Ground-state bootstrap of three planar rotors with ferromagnetic coupling

The angles φⱼ have period 2π, and nⱼ = −i ∂/∂φⱼ has no cut-off. H = n₁² + 0.5n₂² + n₃² + V, with
  V = −4 cos 2φ₁ − 4 cos(φ₁ − φ₂) + 2 cos 2φ₂ − 4 cos(φ₂ − φ₃).
Bound the ground energy E₀ on both sides.

Bounds are rounded outwards (lower ones down, upper ones up). Gaps and growth factors come from the printed numbers.

The ground state is invariant under (φ₁, φ₂, φ₃) → (−φ₁, −φ₂, −φ₃) and (φ₁, φ₂, φ₃) → (φ₁ + π, φ₂ + π, φ₃ + π). For an angle θ, write i[H, θ] = 2κm with [θ, m] = i, and V′ = i[m, V]. The stationarity of m sin tθ is the recursion 2κt⟨m cos tθ m⟩ = ⟨V′ sin tθ⟩ − ½κt³⟨cos tθ⟩. For instance, at t = 1:
  θ = 2φ₁: κ = 4, m = 0.5n₁, V′ = 4 sin 2φ₁ + 2 sin(φ₁ − φ₂)
    ⟨m cos θ m⟩ = 0.25 − 0.25⟨cos 2φ₁⟩ + 0.125⟨cos(φ₁ + φ₂)⟩ − 0.25⟨cos 4φ₁⟩ − 0.125⟨cos(3φ₁ − φ₂)⟩
  θ = φ₁ − φ₂: κ = 1.5, m = (2n₁ − n₂)/3, V′ = (16 sin 2φ₁ + 12 sin(φ₁ − φ₂) + 4 sin 2φ₂ − 4 sin(φ₂ − φ₃))/3
    ⟨m cos θ m⟩ = (24 + 24⟨cos(φ₁ + φ₂)⟩ + 8⟨cos(φ₁ − φ₃)⟩ − 9⟨cos(φ₁ − φ₂)⟩ − 32⟨cos(3φ₁ − φ₂)⟩ − 24⟨cos(2φ₁ − 2φ₂)⟩ − 8⟨cos(φ₁ − 2φ₂ + φ₃)⟩ + 8⟨cos(φ₁ − 3φ₂)⟩)/36
  θ = 2φ₂: κ = 2, m = 0.5n₂, V′ = −2 sin(φ₁ − φ₂) − 2 sin 2φ₂ + 2 sin(φ₂ − φ₃)
    ⟨m cos θ m⟩ = −0.25 + 0.25⟨cos(φ₁ + φ₂)⟩ − 0.25⟨cos 2φ₂⟩ + 0.25⟨cos(φ₂ + φ₃)⟩ − 0.25⟨cos(φ₁ − 3φ₂)⟩ + 0.25⟨cos 4φ₂⟩ − 0.25⟨cos(3φ₂ − φ₃)⟩

For a real periodic F, H is the local energy ε = (H exp F)/exp F plus a positive form in the operators ∂ⱼ − ∂ⱼF. Take
  F = 0.5 cos 2φ₁ + 0.7 cos(φ₁ − φ₂) − 0.4 cos 2φ₂ + 0.9 cos(φ₂ − φ₃)
  ∂₁F = −sin 2φ₁ − 0.7 sin(φ₁ − φ₂)
  ∂₂F = 0.7 sin(φ₁ − φ₂) + 0.8 sin 2φ₂ − 0.9 sin(φ₂ − φ₃)
  ∂₃F = 0.9 sin(φ₂ − φ₃)
  ε = −1.635 − 2 cos 2φ₁ − 0.42 cos(φ₁ + φ₂) − 0.315 cos(φ₁ − φ₃) − 2.95 cos(φ₁ − φ₂) + 1.2 cos 2φ₂ + 0.36 cos(φ₂ + φ₃) − 2.65 cos(φ₂ − φ₃) + 0.5 cos 4φ₁ + 0.7 cos(3φ₁ − φ₂) + 0.3675 cos(2φ₁ − 2φ₂) + 0.315 cos(φ₁ − 2φ₂ + φ₃) − 0.28 cos(φ₁ − 3φ₂) + 0.16 cos 4φ₂ − 0.36 cos(3φ₂ − φ₃) + 0.6075 cos(2φ₂ − 2φ₃)
A sum of squares proves ε ≥ −7.5, so E₀ ≥ −7.5. With more harmonics,
  F = 0.57 cos 2φ₁ + 0.86 cos(φ₁ − φ₂) − 0.37 cos 2φ₂ + 1.2 cos(φ₂ − φ₃) − 0.04 cos(3φ₁ − φ₂) − 0.07 cos(2φ₂ − 2φ₃)
  ε = −2.4437 − 1.5996 cos 2φ₁ − 0.6622 cos(φ₁ + φ₂) − 0.516 cos(φ₁ − φ₃) − 2.5732 cos(φ₁ − φ₂) + 1.26 cos 2φ₂ + 0.444 cos(φ₂ + φ₃) − 1.948 cos(φ₂ − φ₃) − 0.0518 cos 2φ₃ + 0.6498 cos 4φ₁ − 0.0148 cos(3φ₁ + φ₂) + 0.024 cos(3φ₁ − φ₃) + 0.6004 cos(3φ₁ − φ₂) + 0.5547 cos(2φ₁ − 2φ₂) + 0.0602 cos(φ₁ + φ₂ − 2φ₃) + 0.516 cos(φ₁ − 2φ₂ + φ₃) − 0.3182 cos(φ₁ − 3φ₂) + 0.1369 cos 4φ₂ − 0.444 cos(3φ₂ − φ₃) + 0.66 cos(2φ₂ − 2φ₃) − 0.1368 cos(5φ₁ − φ₂) − 0.1204 cos(4φ₁ − 2φ₂) − 0.0028 cos(3φ₁ + φ₂ − 2φ₃) − 0.024 cos(3φ₁ − 2φ₂ + φ₃) + 0.0148 cos(3φ₁ − 3φ₂) − 0.0602 cos(φ₁ − 3φ₂ + 2φ₃) + 0.0518 cos(4φ₂ − 2φ₃) − 0.252 cos(3φ₂ − 3φ₃) + 0.0076 cos(6φ₁ − 2φ₂) + 0.0028 cos(3φ₁ − 3φ₂ + 2φ₃) + 0.0147 cos(4φ₂ − 4φ₃)
Now ε ≥ −7.09, so E₀ ≥ −7.09.

At level L, an operator O combines products of up to L of V's exponentials, and of up to L − 1 with one nⱼ. Every state has ⟨O†O⟩ ≥ 0, and the ground state is stationary and has ⟨O†[H, O]⟩ ≥ 0 too. The least and greatest ⟨H⟩ that they allow bound E₀, by exactly checked semidefinite duals. The gap is from the lower bound to the best trial energy, relative to the zero-point energy, E₀ − min V ≈ 5.16.

L | operators | lower, from ⟨O†O⟩ alone | lower | upper | gap | seconds
1 | 12 | −6.92 | −6.73 | none | 0.11 | 0.06
2 | 64 | −6.252 | −6.205 | −4.51 | 0.0037 | 9

Trial states give E₀ ≤ −5.81 (a product state) and E₀ ≤ −6.186 (all |nⱼ| ≤ 9). With constraints left out at level 2:

restriction | lower | distance from the best trial energy grows by
only multiples of one term's angle | −6.227 | ×2.2
no product of two exponentials | −6.29 | ×5.5
no new operator uses 2φ₁ | −6.33 | ×7.6
no new operator uses 2φ₂ | −6.256 | ×3.7
no new operator uses φ₂ − φ₃ | −6.34 | ×8.1

The constraints bound other means too. The last two columns are uncertified.

mean of | certified at level 2, with ⟨H⟩ ≤ the trial energy | an optimum of ⟨O†O⟩ ≥ 0 at level 1 | product state
cos(φ₁ − φ₂) | [0.599, 0.648] | 0.62 | 0.56
cos(φ₂ − φ₃) | [0.775, 0.791] | 0.79 | 0.74
cos 2φ₁ | [0.519, 0.603] | 0.59 | 0.58
cos 2φ₂ | [−0.30, −0.12] | −0.32 | −0.37
n₁² | [0.97, 1.19] | 0.83 | 1.17
n₁n₂ | [−0.275, −0.201] | −0.24 | 0 within 10⁻⁴
n₃² | [0.520, 0.574] | 0.45 | 0.61

The harmonic approximation min V + ½Σω, with min V ≈ −11.348 and ω ≈ 1.91, 3.90, 5.90, gives −5.493, which is provably too high.